Quantum bond vibrations in a C₁₄H₁₂ skeleton with one five-membered ring and one eight-membered ring

In a Su–Schrieffer–Heeger model without Coulomb terms, 14 π electrons in all, each of spin ½, move on 14 carbon atoms, bonded along 1–2–3–4–5–6–7–8–9–5, 4–14–13–12–11–10–6. The one-electron matrix h has −t on each of the 15 bonds, and each t is the coordinate of its own untruncated oscillator, with the potential (t − 1)²/κ and the quantum ω. In units of an unstrained bond's hopping, κ = 0.6 and ω = 0.2. Enclose the ground energy E, counted from the free oscillators' zero-point energy.

Bounds are rounded outwards (lower ones down, upper ones up), and both terms of a bond's energy are rounded so as to lower it. The tables' gaps come from the printed numbers.

At t = 1, det(x + h) = (x − 1)(x² + x − 1)(x¹¹ − 13x⁹ − x⁸ + 60x⁷ + 9x⁶ − 118x⁵ − 26x⁴ + 87x³ + 24x² − 8x − 1). The occupied Hückel levels are −2.363, −1.812, −1.691, −1.294, −1.000, −0.618, −0.270, which before rounding give −18.097. A Lewis structure that doubles 1–2, 3–4, 5–9, 6–10, 7–8, 11–12, 13–14, at t = 1.6, gives E ≤ −7·2.6 = −18.2.

At any geometry the electrons' energy is at least −tr|X|, with X = h − μ, and tr|X| ≤ tr(A + XA⁻¹X)/2 for every matrix A > 0. That is quadratic in the t's, so H lies above a set of softened harmonic oscillators. For μ = 0 and a diagonal A, each atom adds −A/2. A bond gains −ct², with c the mean of 1/A on its two atoms, and its ground energy is −c/(1 − κc) + (ω/2)(√(1 − κc) − 1).
A = 2.1, as in McClelland's bound, gives E ≥ −14·1.05 − 15(0.6667 + 0.0155) = −24.933. Better, take A = 1.5 on the one atom with one bond, 2 on the ten atoms with two bonds and 2.4 on the three atoms with three bonds:
one bond of type 1–2: c = 7/12, 1 − κc = 13/20, energy −0.8975 − 0.0194
seven bonds of type 2–2: c = 1/2, 1 − κc = 7/10, energy −0.7143 − 0.0164
five bonds of type 2–3: c = 11/24, 1 − κc = 29/40, energy −0.6322 − 0.0149
two bonds of type 3–3: c = 5/12, 1 − κc = 3/4, energy −0.5556 − 0.0134
So E ≥ −(1·1.5 + 10·2 + 3·2.4)/2 − 1·0.9169 − 7·0.7307 − 5·0.6471 − 2·0.569 = −24.7553.

From above, relaxing the bonds to t = 1 + κp, with p the bond order, moves the levels to −3.14, −2.49, −2.33, −1.81, −1.37, −0.90, −0.47, at an elastic cost of 3.487. From the unrounded levels, that determinant gives E ≤ −21.525, and mixing in states with one phonon and one electron–hole pair gives E ≤ −21.615 (40 ms). The unrounded levels' HOMO–LUMO gap goes from 0.375 to 0.696. The tables give upper minus lower bound relative to the upper bound's gain over Hückel, here 3.518. The choice A = |X|, with μ at the Fermi level, makes the inequality exact at one geometry. At the relaxed one its diagonal is 1.37, 1.93, 1.65, 2.08, 2.00, 2.05, 1.73, 1.79, 1.73, 1.69, 1.79, 1.72, 1.80, 1.70. The first two rows are worked above, and each later bound is a separate certificate with a full matrix A.
A | E ≥ | gap
a number | −24.933 | 94%
by number of bonds | −24.7553 | 89%
|X| with every t ≈ 1.36 | no bound: the oscillators are unstable | undefined
|X| at the relaxed geometry | −22.036 | 12%
optimized (20 ms) | −21.993 | 11%

At the relaxed geometry the comparison potential touches the true one and is convex, so for classical nuclei that geometry is the global minimum (to 10⁻⁶ in energy). The optimized A leaves frequencies of 0.53, 0.57, 0.59, 0.61, 0.65, 0.66, 0.66, 0.70, 0.76, 0.77, 0.80, 0.82, 0.83, 0.84, 0.86 times ω. Against the determinant it loses 0.468, 7.1% of that in the potential's minimum and 92.9% in zero-point energy, while the phonon admixture gains 0.090. Uncertified:
bonds | Hückel p | relaxed t | mean t in the lower bound
1–2 | 0.84 | 1.54 | 1.52
2–3 | 0.52 | 1.26 | 1.28
3–4 | 0.68 | 1.46 | 1.41
4–5 | 0.40 | 1.22 | 1.23
4–14 | 0.50 | 1.26 | 1.28
5–6 | 0.45 | 1.25 | 1.25
5–9 | 0.67 | 1.44 | 1.40
6–7 | 0.54 | 1.29 | 1.31
6–10 | 0.58 | 1.39 | 1.35
7–8 | 0.71 | 1.46 | 1.42
8–9 | 0.59 | 1.31 | 1.34
10–11 | 0.63 | 1.33 | 1.36
11–12 | 0.66 | 1.44 | 1.40
12–13 | 0.58 | 1.30 | 1.33
13–14 | 0.71 | 1.47 | 1.43

one change | range of relaxed t | E ≥, relaxed A | E ≥, optimized A | E ≤ | gap
ω = 0.03 | as above | −21.602 | −21.601 | −21.540 | 1.8%
ω = 0.3 | as above | −22.291 | −22.204 | −21.653 | 15%
ω = 0.5 | as above | −22.802 | −22.598 | −21.719 | 24%
ω = 1 | as above | −24.077 | −23.483 | −21.849 | 44%
κ = 0.1 | 1.04 to 1.09 | −18.765 | −18.762 | −18.682 | 14%
κ = 0.2 | 1.08 to 1.17 | −19.428 | −19.418 | −19.267 | 13%
κ = 0.3 | 1.11 to 1.26 | −20.086 | −20.067 | −19.852 | 12%
κ = 1.2 | 1.38 to 2.12 | unstable | −25.819 | −25.225 | 8.3%
κ = 1.5 | 1.44 to 2.41 | unstable | −27.745 | −27.087 | 7.3%